An angle-dependent inverse-square term in three dimensions

(a) In polar coordinates in three dimensions, let K = −∇² − 4/r + V(θ)/r² with V = −6 cos θ + cos²θ (ħ²/2m = 1). Decide whether K is bounded below on states with L_z = 1, and if so enclose its lowest energy E₀ there.
(b) As in (a), with V = −6 cos θ + 2 cos²θ.

Bounds are rounded outwards (lower ones down, upper ones up). Gaps and percentages come from the rounded numbers as printed.

(a) Let Λ be the lowest level with L_z = 1 of the angular operator H = L² + V. The radial problem has Λ/r², so by Hardy's inequality K is bounded below in this sector if Λ > −1/4, and not if Λ < −1/4. Writing ψ = f(θ) sin θ e^(iϕ) turns H into −Δ + V on f, where Δf = f″ + 3f′ cot θ, with weight sin³θ, and V gains the constant 2. With c = cos θ ∈ [−1, 1] and the constant 2 included, V = c² − 6c + 2.

For real W(θ), integrating ‖f′ + Wf‖² by parts gives H = A†A + U, with A = d/dθ + W and U = V + div W − W², where div W = W′ + 3W cot θ. As A†A ≥ 0, Λ ≥ inf U, and a number lies under U if the difference can be written with no negative term. With W = (bc + a) sin θ, U = b²c⁴ + 2abc³ + (a² − b² + 5b + 1)c² + (−2ab + 4a − 6)c − a² − b + 2, and inf U is largest near a = 1.23 and b = −0.298. For W = (31/25 − 3c/10) sin θ,
  div W = −3c²/2 + 124c/25 + 3/10 and W² = −9c⁴/100 + 93c³/125 − 3619c²/2500 − 93c/125 + 961/625
  U = 9c⁴/100 − 93c³/125 + 2369c²/2500 − 37c/125 + 953/1250
  U − 367/500 = (c − 1/5)²[(1 − c)(309/500 − 9c/100) + 457/11250] + (49/22500)(c − 34/35)² ≥ 0
so Λ ≥ 367/500 = 0.734.

Take f = 1 + 4c/3 + 7c²/12, so that f′ = (−7c/6 − 4/3) sin θ. Averaging over the normalized measure, ⟨cⁿ⁺²⟩/⟨cⁿ⟩ = (n + 1)/(n + 5) and odd moments vanish, so ⟨c²⟩ = 1/5, ⟨c⁴⟩ = 3/35 and ⟨c⁶⟩ = 1/21. Then
  norm = ⟨49c⁴/144 + 14c³/9 + 53c²/18 + 8c/3 + 1⟩ = 7/240 + 53/90 + 1 = 233/144
  kinetic = ⟨−49c⁴/36 − 28c³/9 − 5c²/12 + 28c/9 + 16/9⟩ = −7/60 − 1/12 + 16/9 = 71/45
  potential = ⟨49c⁶/144 − 35c⁵/72 − 137c⁴/24 − 107c³/9 − 82c²/9 − 2c/3 + 2⟩ = 7/432 − 137/280 − 82/45 + 2 = −893/3024
and Λ ≤ (71/45 − 893/3024)/(233/144) = 19391/24465 < 0.7927.

So K is bounded below in this sector. Its Friedrichs extension has E₀ = −16/(1 + 2√(Λ + 1/4))², which increases with Λ: E₀ ≥ −16/(1 + 2√(123/125))² > −1.7970 and E₀ ≤ −16/(1 + 2√(102029/97860))² < −1.7288.

So −1.7970 ≤ E₀ ≤ −1.7288, a gap of 3.9% of the binding energy. Numerically (uncertified) E₀ ≈ −1.73078. On the same scale the lower bound misses it by 3.8%, and the upper by 0.11%.

(b) With c = cos θ ∈ [−1, 1] and the constant 2 included, V = 2c² − 6c + 2.

With W = (bc + a) sin θ, U = b²c⁴ + 2abc³ + (a² − b² + 5b + 2)c² + (−2ab + 4a − 6)c − a² − b + 2, and inf U is largest near a = 1.17 and b = −0.416. For W = (29/25 − 2c/5) sin θ,
  div W = −2c² + 116c/25 + 2/5 and W² = −4c⁴/25 + 116c³/125 − 741c²/625 − 116c/125 + 841/625
  U = 4c⁴/25 − 116c³/125 + 741c²/625 − 54c/125 + 659/625
  U − 1 = (c − 1/4)²[(1 − c)(86/125 − 4c/25) + 159/2500] + (297/40000 − 2c/625) ≥ 0
so Λ ≥ 1.

Take f = 1 + 5c/4 + c²/2, so that f′ = (−c − 5/4) sin θ. Averaging over the normalized measure, ⟨cⁿ⁺²⟩/⟨cⁿ⟩ = (n + 1)/(n + 5) and odd moments vanish, so ⟨c²⟩ = 1/5, ⟨c⁴⟩ = 3/35 and ⟨c⁶⟩ = 1/21. Then
  norm = ⟨c⁴/4 + 5c³/4 + 41c²/16 + 5c/2 + 1⟩ = 3/140 + 41/80 + 1 = 859/560
  kinetic = ⟨−c⁴ − 5c³/2 − 9c²/16 + 5c/2 + 25/16⟩ = −3/35 − 9/80 + 25/16 = 191/140
  potential = ⟨c⁶/2 + c⁵ − 15c⁴/8 − 63c³/8 − 63c²/8 − c + 2⟩ = 1/42 − 9/56 − 63/40 + 2 = 121/420
and Λ ≤ (191/140 + 121/420)/(859/560) = 2776/2577 < 1.07723.

So K is bounded below in this sector. Its Friedrichs extension has E₀ = −16/(1 + 2√(Λ + 1/4))², which increases with Λ: E₀ ≥ −16/(1 + 2√(5/4))² = −16/(1 + √5)² > −1.52787 and E₀ ≤ −16/(1 + 2√(13681/10308))² < −1.46559.

So −1.52787 ≤ E₀ ≤ −1.46559, a gap of 4.2% of the binding energy. Numerically (uncertified) E₀ ≈ −1.466402. On the same scale the lower bound misses it by 4.2%, and the upper by 0.055%.